One proton and two neutrons in the 0f7/2 shell with a hexadecapole force: bounds on the lowest T = 1/2 level

One proton and two neutrons occupy one j = 7/2 orbit, a finite basis of 16 states. In MeV,
H = −n₀ − 0.37 n₁ + 0.33 n₂ + 0.44 n₃ − 0.11 n₄ − 0.45 n₅ + 0.33 n₆ − 0.07 n₇,
where n_J counts the pairs of angular momentum J = 0, …, 7 (isospin 1 for even J, 0 for odd). The pair energies are those of a pure hexadecapole–hexadecapole attraction, rounded. Bound E, the lowest of the 16 levels with isospin T = 1/2 and any total spin I.

Bounds are rounded outwards (lower ones down, upper ones up). Gaps and percentages come from the printed numbers.

⟨H⟩ depends only on the mean n_J ≥ 0, so minimizing it under any conditions that every state obeys bounds E from below. There are 3·2/2 = 3 pairs, so E ≥ 3·(−1) = −3. Written as a sum over pairs, T² fixes Y = n₀ + n₂ + n₄ + n₆ at T(T + 1)/2 + 3·3·1/8 = 3/2. These sum rules give −2.18, at n₀ = 3/2 and n₅ = 3/2.

The square of the rank-k multipole operator (k = 1, …, 7) can't be negative. Recoupled into pairs, it is G_k = 3 + 2 Σ R_k(J) n_J ≥ 0, with R_k(J) = −8(−1)^J{7/2 7/2 J; 7/2 7/2 k} (a 6j symbol). The isovector one (k ≥ 1) is G′_k = 9 + 2 (Σ_(J even) − 3 Σ_(J odd)) R_k(J) n_J ≥ 0. The SO(5) quasi-spin Casimir gives n₀ = [(3 − v)(19 − v)/4 + t(t + 1) − 3/4]/8 at seniority v and reduced isospin t. State counting allows (v, t) = (1, 1/2) and (3, 1/2), with n₀ = 9/8 and 0, so n₀ ≤ 9/8.

Of these 15 inequalities the minimum violates three. Each step imposes the violated one that raises the bound most.
1. Imposing n₀ ≤ 9/8 gives E ≥ −1.85, at n₀ = 9/8, n₄ = 3/8 and n₅ = 3/2. In its place, G₁ (which was −0.14) would give −2.15 and G₃ (which was −0.039) would give −2.17.
Now all 15 hold. The linear program's multipliers give a certificate, in which no term after the first is negative in this sector. Using Σ n_J = 3,
H = −1.84125 + 0.08 n₁ + 0.44 n₂ + 0.89 n₃ + 0.44 n₆ + 0.38 n₇ + 0.89 (9/8 − n₀) + 0.34 (Y − 3/2) ≥ −1.84125.
Leaving out one group at a time, the linear program falls to −2.15 without seniority, and can spare the G′_k, the even-rank G_k or the odd-rank G_k.

Trial states in this sector bound E from above. The one of seniority 1, with n_J ≈ 1.13, 0.13, 0.07, 0.29, 0.13, 0.46, 0.18, 0.63, gives E ≤ −1.22. The best T = 1/2 vector in 22 determinants (8 ms), with n_J ≈ 0.97, 0.15, 0.0007, 0.03, 0.48, 0.90, 0.05, 0.42, gives E ≤ −1.47. The best vector's excess of 0.38 MeV over −1.85 comes from the certificate's terms (multiplier times value in the unrounded state), led by 0.38·0.420 for n₇ (42%), 0.89·0.160 for (9/8 − n₀) (37%), 0.89·0.0342 for n₃ (8%), 0.44·0.0493 for n₆ (6%) and 0.08·0.145 for n₁ (3%). The other 4% is rounding and smaller terms.

For O of the form a†a†a† (T1) or a†a†a (T2), the three-body terms of O†O + OO† ≥ 0 cancel, which leaves 37 matrix conditions on the n_J, of size ≤ 8. Step 1 satisfies them all, so they gain nothing.
conditions | E ≥ | gap | time
sum rules | −2.18 | 47% | <1 ms
linear program | −1.85 | 25% | 1 ms
+ T1 | −1.85 | 25% | 30 ms
+ T2 | −1.85 | 25% | 60 ms
Gaps to the upper bound are shares of the 1.51 MeV of binding below 0.04, the mean energy of all T = 1/2 states. So −1.85 ≤ E ≤ −1.47 MeV.

Adding ⟨H⟩ ≤ −1.47 and extremizing each n_J encloses its mean in the true lowest state.
J | linear program | + T1, T2
0 | 0.70 to 1.13 | 0.70 to 1.13
1 | 0.00 to 0.88 | 0.00 to 0.76
2 | 0.00 to 0.54 | 0.00 to 0.54
3 | 0.00 to 0.39 | 0.00 to 0.39
4 | 0.00 to 0.80 | 0.00 to 0.80
5 | 0.00 to 1.50 | 0.15 to 1.50
6 | 0.00 to 0.54 | 0.00 to 0.42
7 | 0.00 to 0.98 | 0.00 to 0.96
An average state of this isospin has n₀ = 3/56, so the lowest one has at least 13.0 times as many J = 0 pairs.